Choosing moments to bound the energy of an 11-site piece of the triangular lattice in the extended Hubbard model

The sites, with one orbital each, lie on a triangular grid:

 1   2
   3   4       5
     6   7   8   9
      10      11

The 17 nearest-neighbour bonds are 1–2–3–4, 6–7–8–9, 1–3, 2–4, 3–6, 4–6, 4–7, 5–8, 5–9, 6–10, 7–10, 8–11 and 9–11. The Hamiltonian is H = −t Σ hᵢⱼ + U Σ nᵢ↑nᵢ↓ + V Σ (nᵢ − 1)(nⱼ − 1), where hᵢⱼ = Σσ (c†ᵢσ cⱼσ + h.c.) hops along a bond. Here t = 1, U = 4 and V = 2 on the bonds, so energies are in units of t.

E₀ is the lowest energy of this finite lattice model with 10 electrons. Which of 11 families of constraints raise a lower bound on it most cheaply?

Bounds are rounded outwards (lower ones down, upper ones up). Unless stated otherwise, gaps and percentages come from the printed numbers.

The one-electron levels are −3.426, −2.637, −1.709, 0 (twice), 0.270, 0.768, 1.282, 1.551, 1.767 and 2.134, so 10 free electrons close a shell below a gap of 0.270, at a total of −15.54. With the interaction, the best determinant found, with Sᶻ = 1, gives E₀ ≤ −10.854, and a Lanczos vector of spin 1 over 213,444 determinants gives E₀ ≤ −11.701. Their difference, 0.847, serves as the correlation energy.

A ground state makes the matrix ⟨A†B⟩ positive semidefinite for A, B in any list of operators, and has ⟨A†(Σnᵢ − 10)⟩ = 0, so the least ⟨H⟩ under these conditions is a lower bound. The first list has 1, cᵢσ, nᵢ, nᵢ↑nᵢ↓, cᵢ↑cᵢ↓, the spins Sᵢ and their adjoints. Averaging over spin rotations and the symmetry (5↔11) leaves 341 unknown moments, and the bound is −17.055. No state has the optimal moments found. They make site 7 empty, single and double with probabilities p₀ = 0.525, p₁ = 0.000 and p₂ = 0.475, for which Cauchy–Schwarz limits √(⟨h₄₇⟩² + ⟨h₆₇⟩² + ⟨h₇₈⟩² + ⟨h₇,₁₀⟩²) to √(8p₁)(√p₀ + √p₂) = 0.00, yet they have √(0.772² + 0.611² + 1.061² + 0.919²) = 1.71.

At site 2 the equations of motion are
  [c₂↑, H] = −c₁↑ − c₃↑ − c₄↑ + 4n₂↓c₂↑ + φc₂↑,
  [n₂↓c₂↑, H] = 4n₂↓c₂↑ + φn₂↓c₂↑ − (n₂↓c₁↑ − S⁻₂c₁↓ + c†₁↓c₂↑c₂↓) − (n₂↓c₃↑ − S⁻₂c₃↓ + c†₃↓c₂↑c₂↓) − (n₂↓c₄↑ − S⁻₂c₄↓ + c†₄↓c₂↑c₂↓),
where φ = 2(n₁ − 1) + 2(n₃ − 1) + 2(n₄ − 1) is the potential of the other sites.
They suggest some of these 11 candidates, each taken together with adjoints, spin-rotated images and i ↔ j:
- Hubbard operators: nᵢ↓cᵢ↑ on the 11 sites
- bond hops: c†ᵢσ cⱼσ′ on the 17 bonds
- bond pairs: cᵢσ cⱼσ′ on the 17 bonds
- spin-dressed electrons: Sᶻᵢcⱼ↑ + S⁻ᵢcⱼ↓ on the 17 bonds
- charge-dressed electrons: nᵢcⱼ↑ on the 17 bonds
- pair-dressed holes: c†ⱼ↓cᵢ↑cᵢ↓ on the 17 bonds
- spin-3/2 operators: S⁺ᵢcⱼ↓ on the 17 bonds
- distant charge dressings: nᵢcₖ↑ on the 14 pairs i, k two bonds apart
- distant hops: c†ᵢσ cₖσ′ on the 14 pairs i, k two bonds apart
- two-site density matrices: ρ ⪰ 0 on the 17 bonds
- stationarity conditions: ⟨[H, A†B]⟩ = 0, true of any eigenstate, for A and B of the form cᵢ↑ or nᵢ↓cᵢ↑

Each round tries every candidate left. The table gives the share of the remaining gap that it closes, and in brackets the moments that it adds. Of those that close at least 2% and a third of the round's largest share, the best per added moment is kept. A row ends when its family is kept, and too large means over 3500 moments. Nothing tried in round 6 reaches 2%, so we stop there. Figures for sets whose bounds aren't printed use unrounded values.

candidate | round 1 | round 2 | round 3 | round 4 | round 5 | round 6
Hubbard operators | 14% (137) | 0.4% (107) | 1% (107) | <0.1% (82) | 2% (275)
bond hops | 68% (747)
bond pairs | 8% (368) | 20% (230)
spin-dressed electrons | 1% (685) | 3% (567) | 6% (567) | 3% (477)
charge-dressed electrons | 38% (665) | 6% (547) | 2% (547) | 1% (457) | too large | too large
pair-dressed holes | 3% (636) | 4% (516) | 1% (482) | <0.1% (419) | too large | too large
spin-3/2 operators | 0% (530) | 1% (427) | 0.2% (427) | <0.1% (409) | 0% (270) | <0.1% (270)
distant charge dressings | 18% (507) | 3% (428) | 2% (428) | 1% (321) | too large | too large
distant hops | 12% (602) | 42% (959) | 33% (856)
two-site density matrices | 13% (45) | 4% (15) | 0.2% (15) | <0.1% (15) | <0.1% (0) | 0.1% (0)
stationarity conditions | 0% (181) | 0.2% (166) | 1% (166) | 1% (154) | 1% (154) | 1% (153)

round | added | moments | largest block | seconds for the kept set | E₀ ≥ | gap/correlation energy
1 | bond hops | 1088 | 50 | 1.1 | −13.428 | 204%
2 | bond pairs | 1318 | 50 | 1.3 | −13.085 | 163%
3 | distant hops | 2174 | 75 | 5.8 | −12.634 | 110%
4 | spin-dressed electrons | 2651 | 75 | 8.0 | −12.608 | 107%
5 | Hubbard operators | 2926 | 75 | 9.7 | −12.586 | 104%

Once the bond hops are in, the gain from charge-dressed electrons falls from 2.031 to 0.103. Leaving one family out of the final set multiplies its gap by 4.2 (bond hops), 1.08 (bond pairs), 1.41 (distant hops), 1.05 (spin-dressed electrons) and 1.02 (Hubbard operators).

Here are some uncertified moments of the optima found, beside the symmetry-averaged trial state's. Some spin correlations are left out.

moment | round 1 | round 2 | round 5 | trial state
⟨n₁⟩ | 0.929 | 0.970 | 0.971 | 1.106
⟨n₂⟩ | 0.862 | 0.814 | 0.809 | 0.631
⟨n₃⟩ | 0.884 | 0.865 | 0.859 | 0.727
⟨n₄⟩ | 0.968 | 1.028 | 1.010 | 1.311
⟨n₅⟩ | 0.926 | 0.965 | 0.985 | 0.897
⟨n₁↑n₁↓⟩ | 0.123 | 0.134 | 0.146 | 0.215
⟨n₂↑n₂↓⟩ | 0.106 | 0.098 | 0.108 | 0.073
⟨n₃↑n₃↓⟩ | 0.136 | 0.137 | 0.136 | 0.106
⟨n₄↑n₄↓⟩ | 0.224 | 0.237 | 0.245 | 0.399
⟨n₅↑n₅↓⟩ | 0.108 | 0.110 | 0.131 | 0.074
⟨h₁₂⟩ | 1.022 | 0.958 | 1.046 | 0.902
⟨h₁₃⟩ | 0.963 | 0.978 | 0.902 | 1.129
⟨h₂₃⟩ | 0.786 | 0.840 | 0.838 | 1.070
⟨h₂₄⟩ | 0.834 | 0.859 | 0.794 | 0.840
⟨h₃₄⟩ | 0.630 | 0.600 | 0.624 | 0.554
⟨S₁·S₂⟩ | – | – | −0.179 | −0.098
⟨S₁·S₃⟩ | – | – | −0.131 | −0.181
⟨S₂·S₃⟩ | – | – | −0.087 | −0.139
⟨S₂·S₄⟩ | – | – | −0.078 | −0.070

The mean occupations per one-electron orbital, each rounded on its own, are:

level | round 1 | round 2 | round 5 | trial state
−3.426 | 1.969 | 1.903 | 1.952 | 1.971
−2.637 | 1.969 | 1.966 | 1.938 | 1.949
−1.709 | 1.991 | 1.985 | 1.929 | 1.905
0.000 | 1.130 | 1.261 | 1.225 | 1.340
0.270 | 1.345 | 1.155 | 1.155 | 0.894
0.768 | 0.371 | 0.357 | 0.210 | 0.261
1.282 | 0.039 | 0.051 | 0.107 | 0.090
1.551 | 0.034 | 0.033 | 0.082 | 0.104
1.767 | 0.009 | 0.005 | 0.086 | 0.061
2.134 | 0.012 | 0.023 | 0.091 | 0.086

With the multipliers checked in interval arithmetic, the families kept give −12.586 ≤ E₀ ≤ −11.701. For other values of V, here is the bracket with the first list and Hubbard operators, and the share of it that one more family closes.

V | 0 | 0.5 | 1 | 4
E₀ ≤ | −9.157 | −9.605 | −10.138 | −22.343
E₀ ≥ | −10.920 | −11.959 | −13.139 | −30.058
bond hops | 16% | 35% | 46% | 60%
bond pairs | 0.5% | 2% | 1% | 12%
spin-dressed electrons | 53% | 34% | 20% | 4%
charge-dressed electrons | 14% | 34% | 45% | 59%
pair-dressed holes | 5% | 4% | 3% | 8%
spin-3/2 operators | 0% | 0% | 0% | 0%
distant charge dressings | 7% | 25% | 38% | 50%
distant hops | 0% | 2% | 4% | 7%
two-site density matrices | 4% | 11% | 9% | 9%
stationarity conditions | 0.4% | 0% | 0% | 0%